A particle in a polyiamond of 27 triangles

·· ·· ▲A ▼B ·· ·· ·· ··
▼C ▲D ▼E ▲F ▼G ▲H ·· ··
▲I ▼J ▲K ▼L ▲M ▼N ▲O ▼P
▼Q ▲R ▼S ▲T ▼U ▲V ▼W ··
·· ▼X ·· ▼Y ▲Z ▼a ·· ··

These equilateral triangles of side 1 are joined along their common edges. Bound the lowest eigenvalue λ₁ of the continuum −∇² with hard walls. How fast do the bounds converge?

Bounds are rounded outwards (lower ones down, upper ones up), and the tabulated levels μ are rounded down. Gaps and errors come from the printed numbers.

The area is 27√3/4, so Faber–Krahn gives λ₁ ≥ 1.554. Along the three lattice directions, chord lengths ℓ are at most (4, 4, 4) in J, K, L and S; (4, 4, 3) in D, E, F, M, T, U and V; (4, 3, 3) in G, N, O and W. Each chord costs at least π²/ℓ², |∇ψ|² is 2/3 of the three squared derivatives' sum, and no triangle, listed or not, has a smaller Σ1/ℓ² than the first, so λ₁ ≥ (2π²/3)(1/16 + 1/16 + 1/16) ≥ 1.233.

Crouzeix–Raviart functions are linear on each triangle and match only at edge midpoints. Their lowest level μ obeys μu = 16u − 4s, where s sums u over the other edges of an edge's two triangles. By Collatz–Wielandt, the largest s/u for any positive u on the 32 inner edges bounds μ from below:

edge | u | s | s/u ≤
AB | 9 | 31 | 3.445
AE | 31 | 9 + 46 + 54 = 109 | 3.517
CD | 28 | 46 + 52 = 98 | 3.500
DE | 46 | 31 + 28 + 52 + 54 = 165 | 3.587
DJ | 52 | 28 + 46 + 40 + 72 = 186 | 3.577
EF | 54 | 31 + 46 + 42 + 75 = 194 | 3.593
FG | 42 | 54 + 75 + 22 = 151 | 3.596
FL | 75 | 54 + 42 + 87 + 86 = 269 | 3.587
GH | 22 | 42 + 37 = 79 | 3.591
HN | 37 | 22 + 68 + 42 = 132 | 3.568
IJ | 40 | 52 + 19 + 72 = 143 | 3.575
IQ | 19 | 40 + 28 = 68 | 3.579
JK | 72 | 52 + 40 + 87 + 80 = 259 | 3.598
KL | 87 | 75 + 72 + 80 + 86 = 313 | 3.598
KS | 80 | 72 + 87 + 57 + 71 = 287 | 3.588
LM | 86 | 75 + 87 + 68 + 79 = 309 | 3.594
MN | 68 | 37 + 86 + 79 + 42 = 244 | 3.589
MU | 79 | 86 + 68 + 71 + 59 = 284 | 3.595
NO | 42 | 37 + 68 + 19 + 26 = 150 | 3.572
OP | 19 | 42 + 26 = 68 | 3.579
OW | 26 | 42 + 19 + 32 = 93 | 3.577
QR | 28 | 19 + 57 + 24 = 100 | 3.572
RS | 57 | 80 + 28 + 24 + 71 = 203 | 3.562
RX | 24 | 28 + 57 = 85 | 3.542
ST | 71 | 80 + 57 + 71 + 44 = 252 | 3.550
TU | 71 | 79 + 71 + 44 + 59 = 253 | 3.564
TY | 44 | 71 + 71 + 16 = 158 | 3.591
UV | 59 | 79 + 71 + 32 + 29 = 211 | 3.577
VW | 32 | 26 + 59 + 29 = 114 | 3.563
Va | 29 | 59 + 32 + 13 = 104 | 3.587
YZ | 16 | 44 + 13 = 57 | 3.563
Za | 13 | 29 + 16 = 45 | 3.462

So μ ≥ 16 − 4×313/87 = 140/87, from KL. Liu's bound 1/λ₁ ≤ 1/μ + (0.1893h)² allows for what such functions miss on triangles of side h. With h = 1 it gives λ₁ ≥ 1.521. From above, take a continuous piecewise linear ψ with these values on the lattice with h = 1/2, where dots lie on the wall:

             ·   ·   ·
           ·   1   ·
 ·   ·   ·   3   ·   ·   ·
   ·   3   7   9   8   6   ·
     ·   9  14  16  14   8   ·   ·   ·
   ·   7  14  19  19  15   9   3   ·
 ·   4  10  16  19  18  13   6   ·
   ·   5   9  13  15  13   7   ·
     ·   3   ·   8  10   6   ·
       ·   ·   ·   4   4   ·
         ·       ·   ·   ·

With Σψ² = 4545 and Σψψ′ = 11963 over neighbouring pairs, λ₁ ≤ 32(13635 − 11963)/(13635 + 11963) ≤ 2.091. On finer meshes, the same two methods give:

h | edges | μ | lower | upper | gap/upper | time
1/2 | 145 | 1.83019 | 1.8006 | 2.0807 | 13% | 20 ms
1/4 | 614 | 1.891768 | 1.88378 | 1.98298 | 5.0% | 30 ms
1/8 | 2524 | 1.91591 | 1.91385 | 1.95073 | 1.9% | 70 ms
1/16 | 10232 | 1.92547 | 1.92495 | 1.93924 | 0.74% | 0.8 s (also bounding λ₂ to λ₅)

Given λ₂ ≥ 4.23 from the last mesh, Lehmann–Goerisch with 2405 quartic functions narrows this to 1.932009 ≤ λ₁ ≤ 1.932066.

Against λ₁ ≈ 1.93204, halving h divides the lower bound's error by 2.72, 2.65 and 2.57 in turn, and the upper bound's by 2.92, 2.73 and 2.60. The widest corners are 300°, where ψ grows as r^(3/5), so the factor should tend to 2^(6/5) = 2.30 rather than 4.